Weighted clusters for the spin-1 Heisenberg model on the stacked triangular kagome lattice, J = (1, 0.8, 0.5, 0.2)

Spins 1 sit on the infinite stacked triangular kagome lattice (identical layers directly above each other). Its 3D cell has nine sites (A1 to A3, B1 to B6), and B5(0,−1,0) is B5 shifted by (0,−1,0) cells. Each cell's 27 bonds form four symmetry classes:
class 1, J₁ = 1: A1–B1, A1–B3, A1–B5(0,−1,0), A1–B6(0,−1,0), A2–B1, A2–B2, A2–B4, A2–B5, A3–B2, A3–B3, A3–B4(−1,0,0), A3–B6(−1,0,0) (in a layer, making sheets)
class 2, J₂ = 0.8: B1–B2, B1–B3, B2–B3, B4–B5, B4–B6, B5–B6 (in a layer, making triangles)
class 3, J₃ = 0.5: A1–A1(0,0,1), A2–A2(0,0,1), A3–A3(0,0,1) (between layers, making chains)
class 4, J₄ = 0.2: B1–B1(0,0,1), B2–B2(0,0,1), B3–B3(0,0,1), B4–B4(0,0,1), B5–B5(0,0,1), B6–B6(0,0,1) (between layers, making chains)
H = Σ J Sᵢ·Sⱼ counts each bond once, with ħ = 1. Bound the ground-state energy per site, e.

Bounds are rounded outwards (lower ones down, upper ones up). Gaps and percentages come from the printed numbers.

Let c₁, c₂, c₃, c₄ be the means of ⟨S·S⟩ over each class. Then e = (4/3)c₁ + (8/15)c₂ + (1/6)c₃ + (2/15)c₄. Adding angular momenta shows 2c₄ ≥ −3 on a two-arm star (B1, B1(0,0,1), B1(0,0,−1)), 4c₁ + 2c₃ ≥ −7 on a six-arm star (A1, B1, B3, A1(0,0,1), A1(0,0,−1), B5(0,−1,0), B6(0,−1,0)), 2c₁ + 2c₂ + 2c₄ ≥ −7 on a six-arm star (B1, A1, A2, B2, B3, B1(0,0,1), B1(0,0,−1)) and 2c₁ + c₂ ≥ −3 on a triangle (A2, B1, B2). Multiplying by 1/30, 1/12, 1/30 and 7/15 and summing gives e ≥ −2.3167.

Any state bounds e from above. These repeat a unit along the given cell vectors, perhaps with commuting or disjoint gates on top, so that interval arithmetic can evaluate them on the infinite lattice.
optimized unit | repeated by | e ≤
18 unentangled spins | (1,0,0) (0,1,0) (0,0,2) | −1.25 + 10⁻⁶
18 spins with 54 commuting gates exp(−iθSᶻSᶻ), one a bond, in local axes | (1,0,0) (0,1,0) (0,0,2) | −1.4321
one 10-site and one 8-site cluster | (1,0,0) (0,1,1) (0,0,2) | −1.4140
one 10-site and one 8-site cluster joined by four 3-site gates | (1,0,0) (0,1,1) (0,0,2) | −1.4645

For Anderson's cluster bound, spread one cell's total couplings, 12 for c₁, 4.8 for c₂, 1.5 for c₃ and 1.2 for c₄, over the matching terms in a cluster, to make an operator W. Averaged over its symmetry copies, ⟨W⟩ = 9e in the ground state, so e ≥ λ/9 for its lowest eigenvalue λ. The weights can be tuned, and other terms added with weights that cancel over equivalent places, since neither changes that average. These are four of 24 clusters tried with tuned weights, each the best trade-off of bound and simplicity in its size range, except III, picked as a weaker contrast:
I, a class-3 bond with five of its ten neighbours: A1, A1(0,0,1), A1(0,0,−1), B1, B1(0,0,1), B3, B3(0,0,1)
II, a class-3 bond with six of its ten neighbours: A1, A1(0,0,1), A1(0,0,−1), B1, B1(0,0,1), B3, B3(0,0,1), B5(0,−1,0)
III, a square with four of its twelve neighbours: B1, B2, B2(0,0,1), B1(0,0,1), A1, A3, A1(0,0,1), A3(0,0,1)
IV, a class-3 bond with eight of its ten neighbours: A1, A1(0,0,1), B1, B3, B1(0,0,1), B3(0,0,1), B5(0,−1,0), B6(0,−1,0), B5(0,−1,1), B6(0,−1,1)

The table has certified lower bounds on e, with the number of free weights in brackets. The gap is from a row's best bound to the best trial state's energy, relative to that energy's magnitude, 1.4645.
cluster | sites | bonds by class | equal weights | tuned weights | added pair terms | added four-site terms | gap | seconds
I | 7 | 4+2+2+2 | −1.9573 | −1.9489 (3) | −1.9479 (10) | −1.9479 (21) | 33% | 0.6
II | 8 | 5+2+2+2 | −1.9964 | −1.9047 (7) | −1.8148 (32) | −1.8076 (107) | 23% | 16
III | 8 | 4+2+2+2 | −3.0914 | none free | none free | none free | 111% | 0.1
IV | 10 | 8+4+1+4 | −1.7660 | none free | none free | not run | 21% | 2
The 7 sites of I beat the 8 of III by 1.1435.

Number the sites of IV from 1 to 10. Equal weights put 1.5 for c₁ on 1–3, 1–4, 1–7, 1–8, 2–5, 2–6, 2–9, 2–10; 1.2 for c₂ on 3–4, 5–6, 7–8, 9–10; 1.5 for c₃ on 1–2; 0.3 for c₄ on 3–5, 4–6, 7–9, 8–10. For total Sᶻ = 0, 1, 2, 3, 4, W's lowest levels are −15.8936, −15.4015, −14.6095, −13.4539, −12.2678, and no other sector goes below the least of them. Interval Cholesky factorization proves W ≥ −15.8937, so e ≥ −1.7660.

So −1.7660 ≤ e ≤ −1.4645, which is 0.2145 to 0.5160 below the unentangled state's −1.25.
uncertified mean | optimum of cluster IV | best trial state | difference × coefficient in e
c₁ | −0.6733 | −0.7523 | −0.1053
c₂ | −1.0058 | −0.4274 | 0.3085
c₃ | −1.1285 | −0.7653 | 0.0605
c₄ | −1.0773 | −0.7954 | 0.0376
The last column adds up to 0.3013, which differs from cluster IV's gap of 0.3015 owing to rounding.

Retuning cluster II, without added terms, at other values of J₄ gives these bounds, beside its uncertified means:
J₄ | e ≥ | c₁ | c₂ | c₃ | c₄
−0.4 | −1.9042 | −0.84 | −1.03 | −0.62 | 0.48
−0.2 | −1.8540 | −0.88 | −1.01 | −0.64 | 0.25
0 | −1.8462 | −0.90 | −1.00 | −0.67 | −0.17
0.4 | −2.0336 | −0.92 | −0.66 | −0.86 | −1.18
0.6 | −2.2090 | −0.94 | −0.42 | −0.94 | −1.42
1 | −2.6176 | −0.95 | −0.20 | −1.05 | −1.61